A two-dimensional donor with Rashba coupling

In effective atomic units, H = ½p² + (σ_xp_y − σ_yp_x) − 1/r, with Pauli matrices σ. Enclose E, the lowest level with J_z = L_z + σ_z/2 = 3/2, in the 2D continuum.

Bounds are rounded outwards (lower ones down, upper ones up), and each ε up to which W ≥ 0 is proved is rounded down. Gaps and percentages come from the printed numbers.

Without the attraction, H₀ has the lowest band ½p² − √(p_y² + p_x²). Its minimum is at |p| = 1, where the energy is E₀ = −1²/2 = −0.5.

Absorbing the coupling into a matrix gauge field costs at most (1 + 1)/2, so the diamagnetic inequality gives E ≥ −2 − 1 = −3. Giving 0.195p² to the attraction puts its lowest level in this sector, n = 3/2, at −(2/9)/0.39. Then the band of H₀ − 0.195p² starts at −1²/1.22 = −50/61. Together, E ≥ −1.3895. From above, the trial function r e^(−λr) with n, m, spin = 3/2, 1, ↑ has ⟨H⟩ = 0.5λ² − (2/3)λ, and λ = 0.67 gives E ≤ −0.2222.

To prove E ≥ ε, show that H − ε has no negative eigenvalue. For a share t of the kinetic energy, write H − ε = [t(p² + λ²)/2 − 1/r] + W. The bracket is diagonal in the Sturmians, which are Coulomb functions with the common exponent λ and ⟨1/r⟩ = 1. Its entries are tλn − 1, with n = radial nodes + |m| + ½, so only the first few are negative. If W ≥ 0, then W ≥ WP(PWP)⁻¹PW for any projector P (Aronszajn), and with P on a few Sturmians that leaves a finite matrix. For one function φ, with w = ⟨s, Wφ⟩ on each Sturmian s, the determinant changes sign, so that one negative eigenvalue is lifted, if ⟨φ, Wφ⟩ + Σw²/(tλn − 1) < 0. Sturmians left out of a table have w = 0.

Take t = 0.352, λ = 1.5 and ε = −1.173. Then the band of H₀ − 0.176p² starts at −1²/1.296 = −125/162. That is at least ε + tλ²/2 = −0.777, so W ≥ 0. For the single Sturmian φ with n, m, spin = 3/2, 1, ↑,
  Wφ = [1.458/r + 0.048 + (σ_xp_y − σ_yp_x)]φ.
The table has each operator's element between s and φ at λ = 1. By scaling, w is their sum with the weights 0.048/1.5 = 0.032 and 1, plus 1.458 for s = φ.
s (n, m, spin) | overlap | σ_xp_y − σ_yp_x | w | tλn − 1 | w²/(tλn − 1)
3/2, 1, ↑ | 3/2 | 0 | 1.5060 | −0.208 | −10.904
5/2, 1, ↑ | −√3/2 | 0 | −0.027713 | 0.32 | 0.00240
5/2, 2, ↓ | 0 | √3 | 1.7321 | 0.32 | 9.3755
The last column and ⟨φ, Wφ⟩ = 1.5060 add up to −0.020 < 0. That lifts the bracket's only negative entry, so E ≥ −1.173.

A mixture φ = Σ c·s does better, at t = 0.31, λ = 1.5 and ε = −1.088. Then the band of H₀ − 0.155p² starts at −1²/1.38 = −50/69. That covers ε + tλ²/2 = −0.73925. With ⟨X⟩ for ⟨s, Xφ⟩ at λ = 1.5,
  w = ⟨s, Wφ⟩ = 1.035·n·c − 0.037⟨1⟩ + ⟨σ_xp_y − σ_yp_x⟩.
s (n, m, spin) | c | ⟨1⟩ | ⟨σ_xp_y − σ_yp_x⟩ | w | tλn − 1 | w²/(tλn − 1)
3/2, 1, ↑ | 15 | 15.0000 | −17.3205 | 5.4120 | −0.3025 | −96.826
5/2, 1, ↑ | 0 | −6.7746 | 0 | 0.25066 | 0.1625 | 0.387
5/2, 2, ↓ | −10 | −16.667 | 27.395 | 2.1367 | 0.1625 | 28.095
7/2, 1, ↑ | −2 | −4.6667 | 9.8097 | 2.7374 | 0.6275 | 11.942
7/2, 2, ↓ | 0 | 6.2989 | 0 | −0.23306 | 0.6275 | 0.0866
9/2, 1, ↑ | 0 | 2.5820 | 0 | −0.095534 | 1.0925 | 0.00835
9/2, 2, ↓ | 1 | 3.00000 | −5.47723 | −0.93073 | 1.0925 | 0.79291
11/2, 1, ↑ | 0 | 0 | −1.7321 | −1.7321 | 1.5575 | 1.9263
11/2, 2, ↓ | 0 | −1.5275 | 0 | 0.056518 | 1.5575 | 0.00205
Here Σ cw = 53.41 and the last column sums to −53.59. Their total is negative, so E ≥ −1.088.

Now P takes all Sturmians with n ≤ N. The upper bound is Rayleigh–Ritz's in the same shells, with its own λ, and both are checked in interval arithmetic.
N | functions | λ | t | lower | upper | gap/binding | seconds, given λ
3/2 | 1 | 1.5 | 0.352 | −1.172 | −0.22 | 1.6 | 0.008
5/2 | 3 | 1.5 | 0.326 | −1.110 | −1.032 | 0.13 | 0.009
7/2 | 5 | 1.5 | 0.316 | −1.0879 | −1.065 | 0.039 | 0.009
11/2 | 9 | 1.5 | 0.313 | −1.08144 | −1.08040 | 0.0018 | 0.009
15/2 | 13 | 1.5 | 0.313 | −1.081143 | −1.081103 | 6.9e-5 | 0.009
21/2 | 19 | 1.5 | 0.313 | −1.08113148 | −1.08113125 | 4.0e-7 | 0.009
The binding energy obeys 0.58113125 ≤ E₀ − E ≤ 0.58113148, and relative gaps use its lower end. The earlier lower bounds fall short of the best upper one by 330% (diamagnetic inequality), 53% (shared kinetic energy), 16% (one-function projection) and 1.2% (mixture).

Perturbation theory from −2/9 adds −2 (|m| = 2) at second order. Its total, −2.22, is below the best lower bound by 196% of the binding energy.

At N = 15/2 and λ = 1.5, a small t leaves more Sturmians with tλn < 1, and a large t makes W ≥ 0 fail sooner:
t | 1/(tλ) | W ≥ 0 is proved up to ε = | lower
0.03 | 22.2 | −0.5493 | none found
0.08 | 8.33 | −0.6335 | none found
0.2 | 3.33 | −0.8500 | −1.081205
0.313 | 2.13 | −1.0800 | −1.081143
0.62 | 1.08 | −2.0133 | −2.014

The best Ritz function's moments (uncertified), with the first trial's in brackets, are ⟨1/r⟩ ≈ 0.780 (0.447), ⟨r⟩ ≈ 1.60 (2.99), ⟨σ_xp_y − σ_yp_x⟩ ≈ −1.38 (0) and ⟨σ_z⟩ ≈ 0.127 (1.00). The weights of abs(m) = 1 and 2 are 0.5637 and 0.4363.

Other levels, bounded the same way:
sector | level | lower | upper | level − E ≥ | ≤
J_z = 1/2 | 1 | −2.88286 | −2.88284 | −1.80173 | −1.80170
J_z = 5/2 | 1 | −0.84518 | −0.84516 | 0.23595 | 0.23598

Varying a factor on the coupling:
factor | E₀ | binding at least | at most
0.3 | −0.045 | 0.30443 | 0.30444
0.7 | −0.245 | 0.46426 | 0.46427
1 | −0.5 | 0.58113 | 0.58114
1.4 | −0.98 | 0.73012 | 0.73014